Order of two Bloch levels at Z in an orthorhombic lattice with space group Pbam

A particle in the infinite continuum has H = −∇² + V, with

V = −C₁ − C₂ − C₃ − C₄
C₁ = cos z
C₂ = cos x cos y
C₃ = cos x cos y cos z
C₄ = sin 2x sin y

The coordinates are the phases bᵢ·r of the cell's reciprocal basis, so ∇² = ∂x² + 1.5∂y² + 2∂z², with energies in units of ħ²b₁²/2m. Reciprocal vectors G = (h, j, l) have integer entries, and |G|² = h² + 1.5j² + 2l².

At Bloch vector k = (0, 0, 1/2), sector A is even under (x, y, z) → (−x + π, y + π, z), (x + π, −y + π, z) and (x, y, −z). Sector B is even under (−x + π, y + π, z) and (x + π, −y + π, z), and odd under (−x + π, y + π, −z). Bound their lowest levels, E_A and E_B, and Δ = E_B − E_A.

Bounds are rounded outwards (lower ones down, upper ones up). Percentages and bounds on Δ come from the printed numbers.

Term by term V ≥ −(1×1 + 1×1 + 1×1 + 1×1) = −4, and subdividing the cell proves V ≥ v = −3.01.

Sector A has symmetrized waves of kinetic energy 0.5, 3, 4.5, …, of which 13 are needed.

function | kinetic energy t | mean square
f₁ = cos(z/2) | 0.5 | 1/2
f₂ = cos x cos y cos(z/2) | 3 | 1/8
f₃ = cos 2x cos(z/2) | 4.5 | 1/4
f₄ = cos(3z/2) | 4.5 | 1/2
f₅ = sin 2x sin y cos(z/2) | 6 | 1/8
f₆ = cos 2y cos(z/2) | 6.5 | 1/4
f₇ = cos x cos y cos(3z/2) | 7 | 1/8
f₈ = sin x sin 2y cos(z/2) | 7.5 | 1/8
f₉ = cos 2x cos(3z/2) | 8.5 | 1/4
f₁₀ = cos 2x cos 2y cos(z/2) | 10.5 | 1/8
f₁₁ = cos 2y cos(3z/2) | 10.5 | 1/4
f₁₂ = cos 2x cos 2y cos(3z/2) | 14.5 | 1/8
f₁₃ = sin 3x sin 2y cos(z/2) | 15.5 | 1/8

C₁f₁ = (1/2) f₁ + (1/2) f₄
C₂f₁ = f₂
C₃f₁ = (1/2) f₂ + (1/2) f₇
C₄f₁ = f₅
Vf₁ = −0.5 f₁ − 1.5 f₂ − 0.5 f₄ − f₅ − 0.5 f₇
C₁f₂ = (1/2) f₂ + (1/2) f₇
C₂f₂ = (1/4) f₁ + (1/4) f₃ + (1/4) f₆ + (1/4) f₁₀
C₃f₂ = (1/8) f₁ + (1/8) f₃ + (1/8) f₄ + (1/8) f₆ + (1/8) f₉ + (1/8) f₁₀ + (1/8) f₁₁ + (1/8) f₁₂
C₄f₂ = (1/4) f₈ + (1/4) f₁₃
Vf₂ = −0.375 f₁ − 0.5 f₂ − 0.375 f₃ − 0.125 f₄ − 0.375 f₆ − 0.5 f₇ − 0.25 f₈ − 0.125 f₉ − 0.375 f₁₀ − 0.125 f₁₁ − 0.125 f₁₂ − 0.25 f₁₃

So f₁ has energy θ = 0.5 − 0.5 = 0, and squared couplings (after normalization) w₂ = 1.5²/4 = 0.5625, w₄ = 0.5² = 0.25, w₅ = 1²/4 = 0.25 and w₇ = 0.5²/4 = 0.0625. Orthogonal to f₁ and f₂, H ≥ t + v ≥ 4.5 − 3.01 = 1.49. So E = −0.482 is a lower bound if the Schur complement of H − E on f₁ and f₂ is nonnegative. Each other function lowers that by at most the product of its couplings over t + v − E, which leaves 1/2 × [[a, b], [b, c]], with
a = 0.482 − 0.25/1.972 − 0.25/3.472 − 0.0625/4.472 ≥ 0.2692
c = 0.7455 − 0.0859375/1.972 − 0.0703125/3.972 − 0.0625/4.472 − 0.015625/4.972 − 0.0078125/5.972 − (11/256)/7.972 − (1/256)/11.972 − 0.015625/12.972 ≥ 0.6588
|b| = |−0.375 − 0.0625/1.972 − 0.0625/4.472| ≤ 0.4207
As a > 0 and ac ≥ b², E_A ≥ −0.482. From above, f₁ + u f₂ has energy (−0.75 u + 0.625 u²)/(1 + 0.25 u²), and u = 0.55 gives E_A ≤ −0.207.

Sector B starts at t = 0.5, 3, 4.5, …, of which eight are needed.

function | t | mean square
g₁ = sin(z/2) | 0.5 | 1/2
g₂ = cos x cos y sin(z/2) | 3 | 1/8
g₃ = sin(3z/2) | 4.5 | 1/2
g₄ = sin 2x sin y sin(z/2) | 6 | 1/8
g₅ = cos x cos y sin(3z/2) | 7 | 1/8
g₆ = sin 2x sin y sin(3z/2) | 10 | 1/8
g₇ = sin(5z/2) | 12.5 | 1/2
g₈ = cos x cos y sin(5z/2) | 15 | 1/8

C₁g₁ = −(1/2) g₁ + (1/2) g₃
C₂g₁ = g₂
C₃g₁ = −(1/2) g₂ + (1/2) g₅
C₄g₁ = g₄
Vg₁ = 0.5 g₁ − 0.5 g₂ − 0.5 g₃ − g₄ − 0.5 g₅
C₁g₃ = (1/2) g₁ + (1/2) g₇
C₂g₃ = g₅
C₃g₃ = (1/2) g₂ + (1/2) g₈
C₄g₃ = g₆
Vg₃ = −0.5 g₁ − 0.5 g₂ − g₅ − g₆ − 0.5 g₇ − 0.5 g₈

Here θ = 0.5 + 0.5 = 1, and w₂ = 0.5²/4 = 0.0625, w₃ = 0.5² = 0.25, w₄ = 1²/4 = 0.25 and w₅ = 0.5²/4 = 0.0625. Keeping g₁ and g₃, with E = −0.11 below 3 − 3.01:
a = 1.11 − 0.0625/0.1 − 0.25/3.1 − 0.0625/4.1 ≥ 0.389
c = 4.61 − 0.0625/0.1 − 0.25/4.1 − 0.25/7.1 − 0.25/9.6 − 0.0625/12.1 ≥ 3.857
|b| = |−0.5 − 0.0625/0.1 − 0.125/4.1| ≤ 1.156
As a > 0 and ac ≥ b², E_B ≥ −0.11. From above, g₁ + u g₃ has energy (1 − u + 4.5 u²)/(1 + u²), and u = 0.14 gives E_B ≤ 0.93.

So far 0.097 ≤ Δ ≤ 1.412, which already puts A lower. Now let P project on a sector's n functions of least kinetic energy, listed above or not. Ritz's upper bound ignores the rest. Schur's lower bound keeps the couplings to them, but lowers V to −3.01 among them. Aronszajn's lowers W = V + 3.01 ≥ 0 to WP(PWP)⁻¹PW, and also bounds the second level, which Temple's inequality needs.

sector | n | Ritz (upper) | Schur | Aronszajn | Temple | (upper − best lower)/splitting | time
A | 1 | 0.00 | −0.86 | −0.72 | −1.84 | 61% | 4 ms
A | 4 | −0.27 | −0.40 | −0.39 | −0.47 | 10% | 4 ms
A | 9 | −0.3461 | −0.3524 | −0.3520 | −0.3673 | 0.50% | 3 ms
A | 20 | −0.35080 | −0.35104 | −0.35103 | −0.35221 | 0.019% | 5 ms
A | 44 | −0.3510019 | −0.3510043 | −0.3510043 | −0.3510254 | 0.00020% | 7 ms
B | 1 | 1.00 | −0.09 | −0.06 | no bound | 90% | 4 ms
B | 4 | 0.90 | 0.74 | 0.75 | 0.70 | 13% | 4 ms
B | 9 | 0.8330 | 0.8282 | 0.8285 | 0.8186 | 0.38% | 4 ms
B | 20 | 0.82977 | 0.82954 | 0.82954 | 0.82843 | 0.019% | 5 ms
B | 44 | 0.8295819 | 0.8295806 | 0.8295806 | 0.8295695 | 0.00011% | 8 ms

Hence 1.1805825 ≤ Δ ≤ 1.1805862, and A is lower. Among all the levels at this k (uncertified), E_A is band 1 and E_B is band 4.

First-order perturbation theory gives Δ = 1. Second order gives 0 − 0.5625/2.5 − 0.25/4 − 0.25/5.5 − 0.0625/6.5 ≈ −0.3426 for A, which is provably too high, by about 0.71% of |Δ|. For B it gives 1 − 0.0625/2.5 − 0.25/4 − 0.25/5.5 − 0.0625/6.5 ≈ 0.8574, which is provably too high, by about 2.4% of |Δ|.

Against E_A ≈ −0.35100, at n = 9 the Ritz value, −0.34613, is 0.00487 too high and the Schur bound, −0.35240, is 0.00140 too low. The omitted part of the state has mean kinetic energy 12 and mean potential −0.6 (uncertified), where the bound assumes −3.01. Giving every omitted function the least of their kinetic energies, 10, makes the Schur bound −0.35401, which multiplies its error by 2.2. Using the floor −4 instead makes the Schur bound −0.35323, which multiplies its error by 1.6.